# A lower bound for every wave function made of electron pairs in fixed orbitals: 8 electrons in 8 orbitals of pyridazine

Pyridazine (C₄H₄N₂, SMILES c1ccnnc1, with its heavy atoms numbered from the left). Bond lengths in Å: C1–C2 1.38; C2–C3, C1–C6 1.39; C3–N4, N5–C6 1.32; N4–N5 1.30; C2–H8 1.08. We keep 8 electrons in 8 localized RHF/6-31G* orbitals, and freeze the other 34. Filled in the mean field: 1 = σ(C2–H8), 2 = π(N4–N5–C6), 3 = π(C2–C3–N4), 4 = π(C2–C1–C6). Empty: 5 = π*(C1–C2–C3), 6 = π*(C3–N4–N5), 7 = π*(C1–C6–N5), 8 = σ*(C2–H8). Only h_pp and the Coulomb and exchange integrals are kept, as no others matter below.

H = Σ h_pq E_pq + ½ Σ (pq|rs) (E_pq E_rs − δ_qr E_ps), where E_pq = a†_p↑ a_q↑ + a†_p↓ a_q↓. It is defined by these rounded integrals, in millihartree, with h_pq = h_qp and (pq|rs) = (qp|rs) = (rs|pq). Any others are zero.
h11 = −2885, h22 = −2317, h33 = −2393, h44 = −2414, h55 = −2230, h66 = −1999, h77 = −1894, h88 = −1972
(11|11) = 704, (11|22) = 179, (11|33) = 252, (11|44) = 306, (11|55) = 398, (11|66) = 212, (11|77) = 190, (11|88) = 652, (22|22) = 447, (22|33) = 286, (22|44) = 261, (22|55) = 246, (22|66) = 345, (22|77) = 399, (22|88) = 182, (33|33) = 415, (33|44) = 260, (33|55) = 307, (33|66) = 417, (33|77) = 250, (33|88) = 253, (44|44) = 393, (44|55) = 381, (44|66) = 248, (44|77) = 325, (44|88) = 307, (55|55) = 443, (55|66) = 280, (55|77) = 279, (55|88) = 397, (66|66) = 474, (66|77) = 281, (66|88) = 213, (77|77) = 457, (77|88) = 192, (88|88) = 658
(12|12) = 2, (13|13) = 4, (14|14) = 10, (15|15) = 27, (16|16) = 1, (18|18) = 159, (23|23) = 34, (24|24) = 27, (25|25) = 27, (26|26) = 60, (27|27) = 88, (28|28) = 1, (34|34) = 30, (35|35) = 46, (36|36) = 102, (37|37) = 24, (38|38) = 3, (45|45) = 84, (46|46) = 27, (47|47) = 54, (48|48) = 7, (56|56) = 36, (57|57) = 36, (58|58) = 20, (67|67) = 38, (68|68) = 1

Proved bounds are rounded outwards, the gaps between them come from the printed numbers, and a number after “at most” is rounded up. Means, estimates and other approximate numbers below are rounded one at a time, so a list of them can miss its exact total in the last digit, and one that shows as zero may just be small.

Let E be the lowest energy of 8 electrons among states in which each of these orbitals is either empty or doubly occupied (seniority zero). They include perfect pairing, the antisymmetrized geminal power and pair coupled cluster in these orbitals, so a lower bound on E limits the expectation value of H in any of those wave functions.

## Pairs as hard-core bosons

Let b_p = a_p↓ a_p↑ and N_p = b_p†b_p, which is 0 or 1. The b of different orbitals commute, and b_p b_p† = 1 − N_p. On these states
H = Σ_p (2 h_pp + (pp|pp)) N_p + Σ_{p<q} (4 (pp|qq) − 2 K_pq) N_p N_q + Σ_{p<q} K_pq (b_p†b_q + b_q†b_p),
with K_pq = (pq|pq). Count departures from the mean-field state Φ by x_i = 1 − N_i for its filled orbitals and x_a = N_a for its empty ones. Then the first two sums are
D = −12097 + 2150 x1 + 1409 x2 + 1315 x3 + 1261 x4 + 943 x5 + 984 x6 + 993 x7 + 1950 x8 + 712 x1x2 + 1000 x1x3 + 1204 x1x4 − 1538 x1x5 − 846 x1x6 − 760 x1x7 − 2290 x1x8 + 1076 x2x3 + 990 x2x4 − 930 x2x5 − 1260 x2x6 − 1420 x2x7 − 726 x2x8 + 980 x3x4 − 1136 x3x5 − 1464 x3x6 − 952 x3x7 − 1006 x3x8 − 1356 x4x5 − 938 x4x6 − 1192 x4x7 − 1214 x4x8 + 1048 x5x6 + 1044 x5x7 + 1548 x5x8 + 1048 x6x7 + 850 x6x8 + 768 x7x8

## A trial state

Moving a pair from i to a raises D by some Δ. If that were the only excitation, it would have the amplitude −t, with t = K/(Δ/2 + √(Δ²/4 + K²)), and would lower the energy by K t. These are the main ones. Of the 15 excitations with a nonzero K, we keep only the ten with the largest t.

| i → a | K | Δ | t | K t |
| --- | --- | --- | --- | --- |
| 1 → 8 | 159 | 1810 | 0.0872 | 13.9 |
| 2 → 5 | 27 | 1422 | 0.019 | 0.5 |
| 2 → 6 | 60 | 1133 | 0.053 | 3.2 |
| 2 → 7 | 88 | 982 | 0.089 | 7.8 |
| 3 → 5 | 46 | 1122 | 0.041 | 1.9 |
| 3 → 6 | 102 | 835 | 0.1204 | 12.3 |
| 3 → 7 | 24 | 1356 | 0.018 | 0.4 |
| 4 → 5 | 84 | 848 | 0.098 | 8.2 |
| 4 → 6 | 27 | 1307 | 0.021 | 0.6 |
| 4 → 7 | 54 | 1062 | 0.0507 | 2.7 |

Tuning the amplitudes numerically for the lowest energy gives
ψ = exp(−0.09 b8†b1 − 0.01 b5†b2 − 0.05 b6†b2 − 0.09 b7†b2 − 0.03 b5†b3 − 0.12 b6†b3 − 0.01 b7†b3 − 0.09 b5†b4 − 0.01 b6†b4 − 0.04 b7†b4) Φ.
Summing exactly over its 40 configurations gives ⟨x⟩ ≈ (0.008, 0.011, 0.015, 0.010, 0.009, 0.017, 0.010, 0.008). D has the mean −12050.1 and the hops −95.4, both rounded up, so E ≤ −12145.5.

## A nearly linear bound on D

The squares will need a positive multiple of each x, so first get rid of most of D's products. They are large, but they are nearly those of the square of the total charge. With y_i = −x_i and y_a = x_a, the sum Σ y is zero, so we may subtract (Σ λ_p y_p)(Σ y). That takes λ_p + λ_q from the coefficient of each y_p y_q, and λ_p from that of x_p, as x² = x. If every y_p y_q had the same coefficient, taking each λ to be half of it would remove them all. In general we tune the λ numerically for the best final bound, together with the bounds on the products that remain. That tuning allows the square of any combination of the b, or of the b†, and not only the simpler squares in the next section. Tuning the λ, with general squares and nothing rounded, reaches a lower bound of about −12171.2 (computed, not proved). With
λ = (445, 283, 555, 707, 647, 401, 397, 451),
D = −12097 + 1705 x1 + 1126 x2 + 760 x3 + 554 x4 + 296 x5 + 583 x6 + 596 x7 + 1499 x8 − 16 x1x2 + 52 x1x4 − 446 x1x5 + 82 x1x7 − 1394 x1x8 + 238 x2x3 − 576 x2x6 − 740 x2x7 + 8 x2x8 − 282 x3x4 + 66 x3x5 − 508 x3x6 − 2 x4x5 + 170 x4x6 − 88 x4x7 − 56 x4x8 + 450 x5x8 + 250 x6x7 − 2 x6x8 − 80 x7x8
Keep each positive product k_ia x_i x_a whose filled and empty orbitals are joined by a hop, and drop the other positive products. Bound each negative one by its own x, using x_p (1 − x_q) ≥ 0:
−16 x1x2 ≥ −16 x1, −446 x1x5 ≥ −446 x1, −1394 x1x8 ≥ −319 x1 − 1075 x8, −576 x2x6 ≥ −433 x2 − 143 x6, −740 x2x7 ≥ −478 x2 − 262 x7, −282 x3x4 ≥ −56 x3 − 226 x4, −508 x3x6 ≥ −508 x3, −2 x4x5 ≥ −2 x5, −88 x4x7 ≥ −88 x4, −56 x4x8 ≥ −56 x8, −2 x6x8 ≥ −2 x8, −80 x7x8 ≥ −80 x8
That leaves
D ≥ −12097 + 924 x1 + 215 x2 + 196 x3 + 240 x4 + 294 x5 + 440 x6 + 334 x7 + 286 x8 + 8 x2x8 + 66 x3x5 + 170 x4x6

## Squares that vanish to first order

To first order in its amplitudes, a state like ψ is annihilated by B_i = b_i† + Σ_a t_ia b_a† and by B_a = b_a + Σ_i t_ia b_i. Subtract Σ z_p B_p†B_p from H. Subtract the square of b_i†b_a + t_ia too, with the weight k_ia, which uses up a kept product and costs k_ia t_ia². That removes the hop between i and a exactly if t_ia = K_ia/(z_i + z_a + k_ia). The squares of the B also contain z_p x_p + r_p (1 − x_p), where r_p = Σ_q z_q t_pq², which we round up, and the r are what lowers the bound. A hop c between two filled or two empty orbitals becomes a square when |c| (x_p + x_q) is added, so that is taken from the x too. The z should be as large as all this allows. Subtracting μ Σ y trades the filled orbitals' coefficients against the empty ones'. The numerically tuned value μ = 35 leaves room for
z = (949, 220, 196, 236, 198, 353, 251, 250)
B1 = b1† + (27/1147) b5† + (1/1302) b6† + (159/1199) b8†
B2 = b2† + (27/418) b5† + (60/573) b6† + (88/471) b7† + (1/478) b8†
B3 = b3† + (46/460) b5† + (102/549) b6† + (24/447) b7† + (3/446) b8†
B4 = b4† + (84/434) b5† + (27/759) b6† + (54/487) b7† + (7/486) b8†
B5 = b5 + (27/1147) b1 + (27/418) b2 + (46/460) b3 + (84/434) b4
B6 = b6 + (1/1302) b1 + (60/573) b2 + (102/549) b3 + (27/759) b4
B7 = b7 + (88/471) b2 + (24/447) b3 + (54/487) b4
B8 = b8 + (159/1199) b1 + (1/478) b2 + (3/446) b3 + (7/486) b4

The squares' cross terms also change the hops between two filled or two empty orbitals, to c = K_pq − Σ_s z_s t_ps t_qs. The table below adds up their unrounded sizes for each orbital, and rounds up. The c are about
1.6 for 1–2, 3.3 for 1–3, 8.6 for 1–4, 23.3 for 2–3, 18.0 for 2–4, 22.3 for 3–4, 29.2 for 5–6, 27.2 for 5–7, 16.2 for 5–8, 30.8 for 6–7, 0.5 for 6–8, −0.5 for 7–8

| orbital | coefficient of x, with μ | z | r | sizes of its leftover hops | what is left |
| --- | --- | --- | --- | --- | --- |
| 1 | 959 | 949 | 4.51 | 13.5 | 1.01 |
| 2 | 250 | 220 | 13.46 | 43 | 0.46 |
| 3 | 231 | 196 | 14.91 | 49 | 0.91 |
| 4 | 275 | 236 | 11.01 | 49 | 1.01 |
| 5 | 259 | 198 | 12.25 | 72.7 | 0.55 |
| 6 | 405 | 353 | 9.48 | 60.6 | 0.88 |
| 7 | 299 | 251 | 11.15 | 58.6 | 0.55 |
| 8 | 251 | 250 | 16.75 | 17.3 | 0.45 |

No leftover is negative. The terms k t² add up to at most 0.88. Hence E ≥ −12097 − 4.51 − 13.46 − 14.91 − 11.01 − 12.25 − 9.48 − 11.15 − 16.75 − 0.88 = −12191.4.

The lower bound is at most 45.9 below the upper bound. Evaluating each nonnegative part in ψ shows where that slack lies.

| part | slack |
| --- | --- |
| the squares for the filled orbitals | 11.9 |
| the squares for the empty orbitals | 11.4 |
| the squares for the leftover hops | 5.8 |
| the squares of the b_i†b_a + t | 0.5 |
| the products that were dropped or bounded | 16.2 |
| the leftover terms in x, and rounding | 0.1 |

## Putting the other hops to work

A hop K between two filled or two empty orbitals was paid for by the plain square of b_p + b_q or its adjoint, which doesn't vanish on ψ. Use the square of B_p + B_q instead. It pays for part of the main hops as well, and should win back up to about K Σ_s (t_ps + t_qs)².

| hop | K | estimated gain |
| --- | --- | --- |
| 1–2 | 2 | 0.1 |
| 1–3 | 4 | 0.3 |
| 1–4 | 10 | 0.8 |
| 2–3 | 34 | 5.8 |
| 2–4 | 27 | 4.7 |
| 3–4 | 30 | 4.9 |
| 5–6 | 36 | 5.9 |
| 5–7 | 36 | 6.5 |
| 5–8 | 20 | 1.7 |
| 6–7 | 38 | 6.2 |
| 6–8 | 1 | 0.1 |

Do this for 1–4, 2–3, 2–4, 3–4, 5–6, 5–7, 5–8 and 6–7, and skip any hop whose estimate is under 5% of the largest. So subtract Σ Z_pq B_p†B_q, where the matrix Z has z on its diagonal and these K off it, and is positive definite. The amplitudes must now solve Σ_j Z_ij t_ja + Σ_b t_ib Z_ba + k_ia t_ia = K_ia, and r_p = Σ t_pq Z_qs t_sp. With μ = 48, take
z = (969, 257, 239, 283, 240, 388, 283, 250)
B1 = b1† + 0.019 b5† + 0.0002 b6† − 0.0012 b7† + 0.1301 b8†
B2 = b2† + 0.0256 b5† + 0.074 b6† + 0.1512 b7† + 0.0005 b8†
B3 = b3† + 0.0633 b5† + 0.1534 b6† + 0.0162 b7† + 0.0032 b8†
B4 = b4† + 0.1488 b5† + 0.0144 b6† + 0.0769 b7† + 0.0049 b8†
B5 = b5 + 0.019 b1 + 0.0256 b2 + 0.0633 b3 + 0.1488 b4
B6 = b6 + 0.0002 b1 + 0.074 b2 + 0.1534 b3 + 0.0144 b4
B7 = b7 − 0.0012 b1 + 0.1512 b2 + 0.0162 b3 + 0.0769 b4
B8 = b8 + 0.1301 b1 + 0.0005 b2 + 0.0032 b3 + 0.0049 b4

The squares' cross terms also change the hops between two filled or two empty orbitals, to c = K_pq − Z_pq − Σ t_ps Z_su t_uq. The table below adds up their unrounded sizes for each orbital, and rounds up. The c are about
1.7 for 1–2, 3.3 for 1–3, −1.3 for 1–4, −7.1 for 2–3, −6.2 for 2–4, −5.1 for 3–4, −4.7 for 5–6, −5.7 for 5–7, −2.9 for 5–8, −5.2 for 6–7, 0.8 for 6–8, −0.1 for 7–8

| orbital | coefficient of x, with μ | z | r | sizes of its leftover hops | what is left |
| --- | --- | --- | --- | --- | --- |
| 1 | 972 | 969 | 4.42 | 6.3 | 1.12 |
| 2 | 263 | 257 | 10.02 | 15 | 1.02 |
| 3 | 244 | 239 | 11.14 | 15.5 | 0.64 |
| 4 | 288 | 283 | 8.17 | 12.6 | 0.57 |
| 5 | 246 | 240 | 8.68 | 13.4 | 1.28 |
| 6 | 392 | 388 | 8.06 | 10.7 | 1.36 |
| 7 | 286 | 283 | 8.49 | 11.1 | 0.39 |
| 8 | 238 | 250 | 16.43 | 3.8 | 0.63 |

No leftover is negative. Rounding the amplitudes leaves hops between filled and empty orbitals whose sizes add up to at most 0.26. The terms k t² add up to at most 0.3. Hence E ≥ −12097 − 4.42 − 10.02 − 11.14 − 8.17 − 8.68 − 8.06 − 8.49 − 16.43 − 0.26 − 0.3 = −12172.97.

The lower bound is at most 27.5 below the upper bound. Evaluating each nonnegative part in ψ shows where that slack lies.

| part | slack |
| --- | --- |
| the squares for the filled orbitals | 5.6 |
| the squares for the empty orbitals | 4.5 |
| the squares for the leftover hops | 0.6 |
| the squares of the b_i†b_a + t | 0.1 |
| the products that were dropped or bounded | 16.2 |
| the leftover terms in x, and rounding | 0.4 |
| rounding of the total and of the rows above | 0.1 |

## Testing a natural-orbital functional

Piris's functional PNOF7 prescribes the means of x_p x_q and b_p†b_q directly, without a wave function. Pair the orbitals as 1–8, 2–7, 3–6 and 4–5, and let φ_p = √(⟨x_p⟩(1 − ⟨x_p⟩)). The two orbitals of a pair are excited together, with ⟨b_i†b_a⟩ = −φ_i. Orbitals of different pairs are excited independently, and yet have ⟨b_p†b_q⟩ = −φ_p φ_q. With ⟨x⟩ = 0.009, 0.018, 0.028 and 0.023 for the pairs, which is near its minimum, and 0 for any other orbital, its energy is about −12154.2. That is above the proved bound, so this test doesn't rule these means out.

## Result

So, rounding outwards, −12173.0 ≤ E ≤ −12145.5 is proved for this Hamiltonian. The window is 27.5 millihartree wide, against the 48.5 by which the upper bound lies below the mean-field determinant. Diagonalizing in floating point gives E ≈ −12146.1, which isn't part of the proof.

# The same method for 8 electrons in 8 orbitals of azomethane with its C4–H10 bond stretched to 2.30 Å

Azomethane (C₂H₆N₂, SMILES C/N=N/C, with its heavy atoms numbered from the left), with its C4–H10 bond stretched from 1.09 to 2.30 Å. Bond lengths in Å: N2–N3 1.24. We keep 8 electrons in 8 localized RHF/6-31G* orbitals, and freeze the other 24. Filled in the mean field: 1 = sp(N3), 2 = sp(N2), 3 = π(N2–N3), 4 = σ(C4–H10). Empty: 5 = σ*(C4–H10), 6 = π*(N2–N3), 7 = outer σ(N2–N3), 8 = outer sp(N2) − sp(N3). Outer orbitals lie beyond the valence shells. Only h_pp and the Coulomb and exchange integrals are kept, as no others matter below.

H = Σ h_pq E_pq + ½ Σ (pq|rs) (E_pq E_rs − δ_qr E_ps), where E_pq = a†_p↑ a_q↑ + a†_p↓ a_q↓. It is defined by these rounded integrals, in millihartree, with h_pq = h_qp and (pq|rs) = (qp|rs) = (rs|pq). Any others are zero.
h11 = −3265, h22 = −3268, h33 = −3263, h44 = −2045, h55 = −2006, h66 = −3018, h77 = −1793, h88 = −1808
(11|11) = 749, (11|22) = 286, (11|33) = 469, (11|44) = 210, (11|55) = 262, (11|66) = 485, (11|77) = 479, (11|88) = 406, (22|22) = 779, (22|33) = 459, (22|44) = 215, (22|55) = 220, (22|66) = 514, (22|77) = 395, (22|88) = 498, (33|33) = 530, (33|44) = 212, (33|55) = 239, (33|66) = 539, (33|77) = 395, (33|88) = 408, (44|44) = 433, (44|55) = 431, (44|66) = 211, (44|77) = 206, (44|88) = 216, (55|55) = 470, (55|66) = 240, (55|77) = 232, (55|88) = 234, (66|66) = 578, (66|77) = 417, (66|88) = 436, (77|77) = 402, (77|88) = 390, (88|88) = 422
(12|12) = 3, (13|13) = 36, (14|14) = 7, (15|15) = 30, (16|16) = 45, (17|17) = 85, (18|18) = 52, (23|23) = 31, (24|24) = 1, (25|25) = 3, (26|26) = 50, (27|27) = 54, (28|28) = 87, (35|35) = 1, (36|36) = 169, (37|37) = 12, (38|38) = 10, (45|45) = 164, (46|46) = 1, (47|47) = 4, (48|48) = 4, (56|56) = 2, (57|57) = 13, (58|58) = 8, (67|67) = 16, (68|68) = 14, (78|78) = 149

Let E be the lowest energy of 8 electrons among states in which each of these orbitals is either empty or doubly occupied (seniority zero).

## Pairs as hard-core bosons

On these states
H = Σ_p (2 h_pp + (pp|pp)) N_p + Σ_{p<q} (4 (pp|qq) − 2 K_pq) N_p N_q + Σ_{p<q} K_pq (b_p†b_q + b_q†b_p),
with K_pq = (pq|pq). Count departures from the mean-field state Φ by x_i = 1 − N_i for its filled orbitals and x_a = N_a for its empty ones. Then the first two sums are
D = −13943 + 2013 x1 + 1987 x2 + 1570 x3 + 1125 x4 + 670 x5 + 1008 x6 + 2406 x7 + 2612 x8 + 1138 x1x2 + 1804 x1x3 + 826 x1x4 − 988 x1x5 − 1850 x1x6 − 1746 x1x7 − 1520 x1x8 + 1774 x2x3 + 858 x2x4 − 874 x2x5 − 1956 x2x6 − 1472 x2x7 − 1818 x2x8 + 848 x3x4 − 954 x3x5 − 1818 x3x6 − 1556 x3x7 − 1612 x3x8 − 1396 x4x5 − 842 x4x6 − 816 x4x7 − 856 x4x8 + 956 x5x6 + 902 x5x7 + 920 x5x8 + 1636 x6x7 + 1716 x6x8 + 1262 x7x8

## A trial state

Of the 16 excitations with a nonzero K, we keep only the ten with the largest t.

| i → a | K | Δ | t | K t |
| --- | --- | --- | --- | --- |
| 1 → 5 | 30 | 1695 | 0.018 | 0.5 |
| 1 → 6 | 45 | 1171 | 0.038 | 1.7 |
| 1 → 7 | 85 | 2673 | 0.032 | 2.7 |
| 1 → 8 | 52 | 3105 | 0.017 | 0.9 |
| 2 → 6 | 50 | 1039 | 0.048 | 2.4 |
| 2 → 7 | 54 | 2921 | 0.018 | 1.0 |
| 2 → 8 | 87 | 2781 | 0.031 | 2.7 |
| 3 → 6 | 169 | 760 | 0.2123 | 35.9 |
| 3 → 7 | 12 | 2420 | 0.005 | 0.1 |
| 4 → 5 | 164 | 399 | 0.3583 | 58.8 |

Tuning the amplitudes numerically for the lowest energy gives
ψ = exp(−0.02 b5†b1 − 0.03 b6†b1 − 0.03 b7†b1 − 0.02 b8†b1 − 0.04 b6†b2 − 0.02 b7†b2 − 0.03 b8†b2 − 0.21 b6†b3 − 0.36 b5†b4) Φ.
Summing exactly over its 39 configurations gives ⟨x⟩ ≈ (0.003, 0.003, 0.042, 0.115, 0.115, 0.045, 0.001, 0.001). D has the mean −13854.6 and the hops −192.8, both rounded up, so E ≤ −14047.4.

## A nearly linear bound on D

With y_i = −x_i and y_a = x_a, the sum Σ y is zero, so we may subtract (Σ λ_p y_p)(Σ y). Tuning the λ, with general squares and nothing rounded, reaches a lower bound of about −14051.1 (computed, not proved). With
λ = (801, 743, 823, 25, 131, 825, 771, 789),
D = −13943 + 1212 x1 + 1244 x2 + 747 x3 + 1100 x4 + 539 x5 + 183 x6 + 1635 x7 + 1823 x8 − 406 x1x2 + 180 x1x3 − 56 x1x5 − 224 x1x6 − 174 x1x7 + 70 x1x8 + 208 x2x3 + 90 x2x4 − 388 x2x6 + 42 x2x7 − 286 x2x8 − 170 x3x6 + 38 x3x7 − 1240 x4x5 + 8 x4x6 − 20 x4x7 − 42 x4x8 + 40 x6x7 + 102 x6x8 − 298 x7x8
Keep each positive product k_ia x_i x_a whose filled and empty orbitals are joined by a hop, and drop the other positive products. Bound each negative one by its own x, using x_p (1 − x_q) ≥ 0:
−406 x1x2 ≥ −255 x1 − 151 x2, −56 x1x5 ≥ −56 x1, −224 x1x6 ≥ −224 x1, −174 x1x7 ≥ −174 x7, −388 x2x6 ≥ −388 x2, −286 x2x8 ≥ −286 x8, −170 x3x6 ≥ −170 x3, −1240 x4x5 ≥ −1240 x4, −20 x4x7 ≥ −20 x7, −42 x4x8 ≥ −42 x8, −298 x7x8 ≥ −121 x7 − 177 x8
That leaves
D ≥ −13943 + 677 x1 + 705 x2 + 577 x3 − 140 x4 + 539 x5 + 183 x6 + 1320 x7 + 1318 x8 + 70 x1x8 + 42 x2x7 + 38 x3x7 + 8 x4x6

## Squares that vanish to first order

Subtract Σ z_p B_p†B_p from H. Subtract the square of b_i†b_a + t_ia too, with the weight k_ia, which uses up a kept product and costs k_ia t_ia². That removes the hop between i and a exactly if t_ia = K_ia/(z_i + z_a + k_ia). The numerically tuned value μ = 146 leaves room for
z = (788, 823, 661, 55, 381, 56, 1005, 1010)
B1 = b1† + (30/1169) b5† + (45/844) b6† + (85/1793) b7† + (52/1868) b8†
B2 = b2† + (3/1204) b5† + (50/879) b6† + (54/1870) b7† + (87/1833) b8†
B3 = b3† + (1/1042) b5† + (169/717) b6† + (12/1704) b7† + (10/1671) b8†
B4 = b4† + (164/436) b5† + (1/119) b6† + (4/1060) b7† + (4/1065) b8†
B5 = b5 + (30/1169) b1 + (3/1204) b2 + (1/1042) b3 + (164/436) b4
B6 = b6 + (45/844) b1 + (50/879) b2 + (169/717) b3 + (1/119) b4
B7 = b7 + (85/1793) b1 + (54/1870) b2 + (12/1704) b3 + (4/1060) b4
B8 = b8 + (52/1868) b1 + (87/1833) b2 + (10/1671) b3 + (4/1065) b4

The squares' cross terms also change the hops between two filled or two empty orbitals, to c = K_pq − Σ_s z_s t_ps t_qs. The table below adds up their unrounded sizes for each orbital, and rounds up. The c are about
0.1 for 1–2, 34.8 for 1–3, 3.0 for 1–4, 29.8 for 2–3, 0.3 for 2–4, −0.3 for 3–4, 0.5 for 5–6, 11.9 for 5–7, 7.3 for 5–8, 11.6 for 6–7, 9.7 for 6–8, 146.8 for 7–8

| orbital | coefficient of x, with μ | z | r | sizes of its leftover hops | what is left |
| --- | --- | --- | --- | --- | --- |
| 1 | 823 | 788 | 3.46 | 37.9 | 0.56 |
| 2 | 851 | 823 | 3.3 | 30.2 | 1.1 |
| 3 | 723 | 661 | 3.2 | 64.9 | 0.3 |
| 4 | 6 | 55 | 53.94 | 3.7 | 1.24 |
| 5 | 393 | 381 | 8.31 | 19.7 | 0.61 |
| 6 | 37 | 56 | 41.63 | 21.8 | 0.83 |
| 7 | 1174 | 1005 | 2.5 | 170.3 | 1.2 |
| 8 | 1172 | 1010 | 2.49 | 163.8 | 0.69 |

No leftover is negative. The terms k t² add up to at most 0.1. Hence E ≥ −13943 − 3.46 − 3.3 − 3.2 − 53.94 − 8.31 − 41.63 − 2.5 − 2.49 − 0.1 = −14061.93.

The lower bound is at most 14.6 below the upper bound.

| part | slack |
| --- | --- |
| the squares for the filled orbitals | 1.8 |
| the squares for the empty orbitals | 1.2 |
| the squares for the leftover hops | 8.4 |
| the squares of the b_i†b_a + t | 0.1 |
| the products that were dropped or bounded | 2.7 |
| the leftover terms in x, and rounding | 0.3 |
| rounding of the total and of the rows above | 0.1 |

## Putting the other hops to work

A hop K between two filled or two empty orbitals was paid for by the plain square of b_p + b_q or its adjoint, which doesn't vanish on ψ. Use the square of B_p + B_q instead.

| hop | K | estimated gain |
| --- | --- | --- |
| 1–2 | 3 | 0.1 |
| 1–3 | 36 | 3.2 |
| 1–4 | 7 | 1.2 |
| 2–3 | 31 | 2.8 |
| 2–4 | 1 | 0.2 |
| 5–6 | 2 | 0.4 |
| 5–7 | 13 | 2.0 |
| 5–8 | 8 | 1.2 |
| 6–7 | 16 | 1.2 |
| 6–8 | 14 | 1.1 |
| 7–8 | 149 | 1.7 |

Do this for 1–3, 1–4, 2–3, 5–6, 5–7, 5–8, 6–7, 6–8 and 7–8, and skip any hop whose estimate is under 5% of the largest. So subtract Σ Z_pq B_p†B_q, where the matrix Z has z on its diagonal and these K off it, and is positive definite. The amplitudes must now solve Σ_j Z_ij t_ja + Σ_b t_ib Z_ba + k_ia t_ia = K_ia, and r_p = Σ t_pq Z_qs t_sp. With μ = 154, take
z = (829, 859, 731, 60, 390, 57, 1161, 1160)
B1 = b1† + 0.0219 b5† + 0.0411 b6† + 0.0405 b7† + 0.0219 b8†
B2 = b2† + 0.0018 b5† + 0.0464 b6† + 0.0228 b7† + 0.041 b8†
B3 = b3† − 0.0003 b5† + 0.2107 b6† + 0.0032 b7† + 0.0024 b8†
B4 = b4† + 0.3641 b5† − 0.0001 b6† − 0.0009 b7† + 0.0009 b8†
B5 = b5 + 0.0219 b1 + 0.0018 b2 − 0.0003 b3 + 0.3641 b4
B6 = b6 + 0.0411 b1 + 0.0464 b2 + 0.2107 b3 − 0.0001 b4
B7 = b7 + 0.0405 b1 + 0.0228 b2 + 0.0032 b3 − 0.0009 b4
B8 = b8 + 0.0219 b1 + 0.041 b2 + 0.0024 b3 + 0.0009 b4

The squares' cross terms also change the hops between two filled or two empty orbitals, to c = K_pq − Z_pq − Σ t_ps Z_su t_uq. The table below adds up their unrounded sizes for each orbital, and rounds up. The c are about
0.3 for 1–2, −0.9 for 1–3, −3.4 for 1–4, −1.0 for 2–3, 0.5 for 2–4, −0.1 for 3–4, −1.1 for 5–6, −0.9 for 5–7, −0.5 for 5–8, −3.2 for 6–7, −3.2 for 6–8, −1.6 for 7–8

| orbital | coefficient of x, with μ | z | r | sizes of its leftover hops | what is left |
| --- | --- | --- | --- | --- | --- |
| 1 | 831 | 829 | 3.13 | 4.7 | 0.43 |
| 2 | 859 | 859 | 3.05 | 1.8 | 1.25 |
| 3 | 731 | 731 | 2.59 | 2.1 | 0.49 |
| 4 | 14 | 60 | 51.71 | 4 | 1.71 |
| 5 | 385 | 390 | 8.47 | 2.5 | 0.97 |
| 6 | 29 | 57 | 36.94 | 7.5 | 1.44 |
| 7 | 1166 | 1161 | 1.83 | 5.7 | 1.13 |
| 8 | 1164 | 1160 | 1.86 | 5.3 | 0.56 |

No leftover is negative. Rounding the amplitudes leaves hops between filled and empty orbitals whose sizes add up to at most 0.53. The terms k t² add up to at most 0.06. Hence E ≥ −13943 − 3.13 − 3.05 − 2.59 − 51.71 − 8.47 − 36.94 − 1.83 − 1.86 − 0.53 − 0.06 = −14053.17.

The lower bound is at most 5.8 below the upper bound.

| part | slack |
| --- | --- |
| the squares for the filled orbitals | 0.4 |
| the squares for the empty orbitals | 0.5 |
| the squares for the leftover hops | 1.1 |
| the squares of the b_i†b_a + t | 0.0 |
| the products that were dropped or bounded | 2.7 |
| the leftover terms in x, and rounding | 1.0 |
| rounding of the total and of the rows above | 0.1 |

## Testing a natural-orbital functional

Piris's functional PNOF7 prescribes the means of x_p x_q and b_p†b_q directly, without a wave function. Pair the orbitals as 3–6 and 4–5, and let φ_p = √(⟨x_p⟩(1 − ⟨x_p⟩)). With ⟨x⟩ = 0.044 and 0.114 for the pairs, which is near its minimum, and 0 for any other orbital, its energy is about −14038.1. That is above the proved bound, so this test doesn't rule these means out. We paired only orbitals whose t in the first table is over 0.05, and more pairs could lower that energy.

## Result

So, rounding outwards, −14053.2 ≤ E ≤ −14047.4 is proved for this Hamiltonian. The window is 5.8 millihartree wide, against the 104.4 by which the upper bound lies below the mean-field determinant. Diagonalizing in floating point gives E ≈ −14047.7, which isn't part of the proof.